Whole electrons as constraints: triplet SCl⁺ as its bond stretches, (8e, 6o)

The bond length is set to r = 1.9, 3.2, 3.8 and 4.8 Å. At each point H is the Coulomb Hamiltonian of 8 electrons in the 6 active orbitals of a ³B₁ CASSCF/cc-pVDZ solution, with 12 inner orbitals (8 a₁, 2 b₁, 2 b₂) kept full. The orbitals are instead those of ³A₂ at 1.9 Å. This finite model is defined by its integrals in double precision, and its lower bounds say nothing about the continuum.

The active orbitals are rotated to diagonalize their Löwdin population on one side of the bond, A (S), assigned to A if that exceeds ½, and made natural within each side. At 4.8 Å, A has orbitals 1, 2 and 3 of these (C2v labels):
1 (a₁): S 3pσ
2 (b₁): S 3pπ
3 (b₂): S 3pπ
4 (b₁): Cl 3pπ
5 (a₁): Cl 3pσ
6 (b₂): Cl 3pπ

E(r) is H's lowest triplet eigenvalue, in millihartree (mEh) from −856.700 hartree, and the stretching energy is E(4.8 Å) − E(1.9 Å). Do the density-matrix lower bounds share out fractions of an electron, and what does it buy to forbid that?

Energy bounds are rounded outwards (lower ones down, upper ones up). The gaps and percentages that follow come from the printed numbers, and are rounded up where marked ≤.

⟨H⟩ is linear in the one- and two-electron density matrices (the moments), so its minimum under conditions that every state obeys is a lower bound, here certified in interval arithmetic. The minimizing moments are called the optimum. With annihilators a, occupations n = a†a and their total N, ⟨B†B⟩ ≥ 0 for any linear combination B of monomials aa (D), a†a† (Q) or a†a (G). For aaa (T1) or a†aa (T2), the three-electron terms cancel in ⟨B†B + BB†⟩ ≥ 0. With S_z = S = 1, the sum rules are ⟨X(N↑ − 5)⟩ = ⟨X(N↓ − 3)⟩ = ⟨XS₊⟩ = 0 for X = 1 or a†a.

A count K, meaning a sum of occupations with integer coefficients, has integer eigenvalues, so ⟨(K − j)(K − j − 1)⟩ ≥ 0 for every whole j. This cut is linear in the moments. It says that if ⟨K⟩ has the fractional part f, then K's variance is at least f(1 − f), where G only asks for 0.

Full CI gives a numerically exact trial state Ψ, and a stretching energy of 72.5 mEh. Each lower bound below is followed by its gap to the trial energy, as a share of that. N_A counts the active electrons on A, and is listed by its mean and variance (rounded and uncertified). A ! marks a variance that no state could have.
r | E ≤ | N_A in Ψ | E ≥ by DQG | its N_A | E ≥ by DQG+T1+T2 | its N_A
1.9 Å | 0.192 | 3.305, 0.503 | −0.766 (1.3%) | 3.310, 0.491 | 0.034 (0.22%) | 3.306, 0.499
3.2 Å | 69.661 | 3.033, 0.033 | 66.92 (3.8%) | 3.141, 0.026 ! | 69.653 (0.011%) | 3.034, 0.033
3.8 Å | 70.440 | 3.006, 0.006 | 62.50 (11%) | 3.185, 0.005 ! | 70.424 (0.022%) | 3.021, 0.008 !
4.8 Å | 72.692 | 3.000, 0.000 | 58.92 (19%) | 3.223, 0.002 ! | 69.67 (4.2%) | 3.165, 0.009 !
So at 4.8 Å, DQG and DQG+T1+T2 share the charge between the sides as no state or mixture of states could.

At 4.8 Å, Ψ has the leading weights |111221⟩ 0.9998, |211211⟩ 0.0002 (digits are occupations), and the mean occupations 1.00, 1.00, 1.00, 2.00, 2.00, 1.00. The DQG optimum has 1.11, 1.05, 1.05, 1.41, 2.00, 1.37. A search over coefficients 0 and ±1 now adds, one at a time, cuts that are violated by over 0.001 (n with no arrow counts both spins). Each line describes the optimum under the cuts above it, only the first few are shown, and a sum marked ≈ was taken before rounding.

From DQG, where E ≥ 58.92:
K = N_A = n₁ + n₂ + n₃ has the mean 1.114 + 1.055 + 1.054 ≈ 3.223 and, from its terms' variances and covariances, the variance 0.101 + 0.051 + 0.052 + 2(−0.049 − 0.050 − 0.003) ≈ 0.002, below 0.223×0.777 = 0.173 (in Ψ, 3.000 and 0.000). Imposing ⟨(K − 3)(K − 4)⟩ ≥ 0 gives E ≥ 72.691, with 99.99% of the gap closed.

From DQG+T1+T2, where E ≥ 69.67:
K = N_A = n₁ + n₂ + n₃ has the mean 3.165 and the variance 0.009, below 0.165×0.835 = 0.138 (in Ψ, 3.000 and 0.000). Imposing ⟨(K − 3)(K − 4)⟩ ≥ 0 gives E ≥ 72.691, with 99.97% of the gap closed.

At 3.2 Å, the orbitals are 1 [S 3pσ, a₁], 2 [S 3pπ, b₁], 3 [S 3pπ, b₂], 4 [Cl 3pπ, b₁], 5 [Cl 3pσ, a₁] and 6 [Cl 3pπ, b₂], with the first 3 on A. Ψ has the leading weights |111221⟩ 0.966, |211211⟩ 0.031, |121121⟩ 0.0012, |112220⟩ 0.00090, and the mean occupations 1.03, 1.00, 1.00, 2.00, 1.97, 1.00. The DQG optimum has 1.04, 1.05, 1.04, 1.62, 1.96, 1.27.

From DQG, where E ≥ 66.92:
K = N_A = n₁ + n₂ + n₃ has the mean 1.044 + 1.053 + 1.044 ≈ 3.141 and, from its terms' variances and covariances, the variance 0.043 + 0.051 + 0.043 + 2(−0.013 − 0.008 − 0.034) ≈ 0.026, below 0.141×0.859 = 0.121 (in Ψ, 3.033 and 0.033). Imposing ⟨(K − 3)(K − 4)⟩ ≥ 0 gives E ≥ 69.539, with 96% of the gap closed.

The lower bounds after a few rounds of such cuts, with the share of each gap that the cut for N_A alone closes, and that all of them close (– if the search found none violated by over 0.001, or there was no gap):
r | DQG and cuts | N_A alone | all cuts | DQG+T1+T2 and cuts | N_A alone | all cuts
1.9 Å | −0.766 (1.3%) | – | – | 0.034 (0.22%) | – | –
3.2 Å | 69.539 (0.17%) | 96% (E ≥ 69.539) | 96% | 69.653 (0.011%) | – | –
3.8 Å | 70.429 (0.015%) | 99.9% (E ≥ 70.429) | 99.9% | 70.438 (≤ 0.0028%) | 88% (E ≥ 70.438) | 88%
4.8 Å | 72.691 (≤ 0.0014%) | 99.99% (E ≥ 72.691) | 99.99% | 72.691 (≤ 0.0014%) | 99.97% (E ≥ 72.691) | 99.97%

At 4.8 Å, DQG with cuts (0.7 s, the whole search included) is tighter than DQG+T1+T2 without (2.1 s). In this orbital space the stretching energy is at least 58.92 − 0.192 = 58.728 mEh by DQG, and at least 72.691 − 0.192 = 72.499 by DQG+T1+T2 and cuts.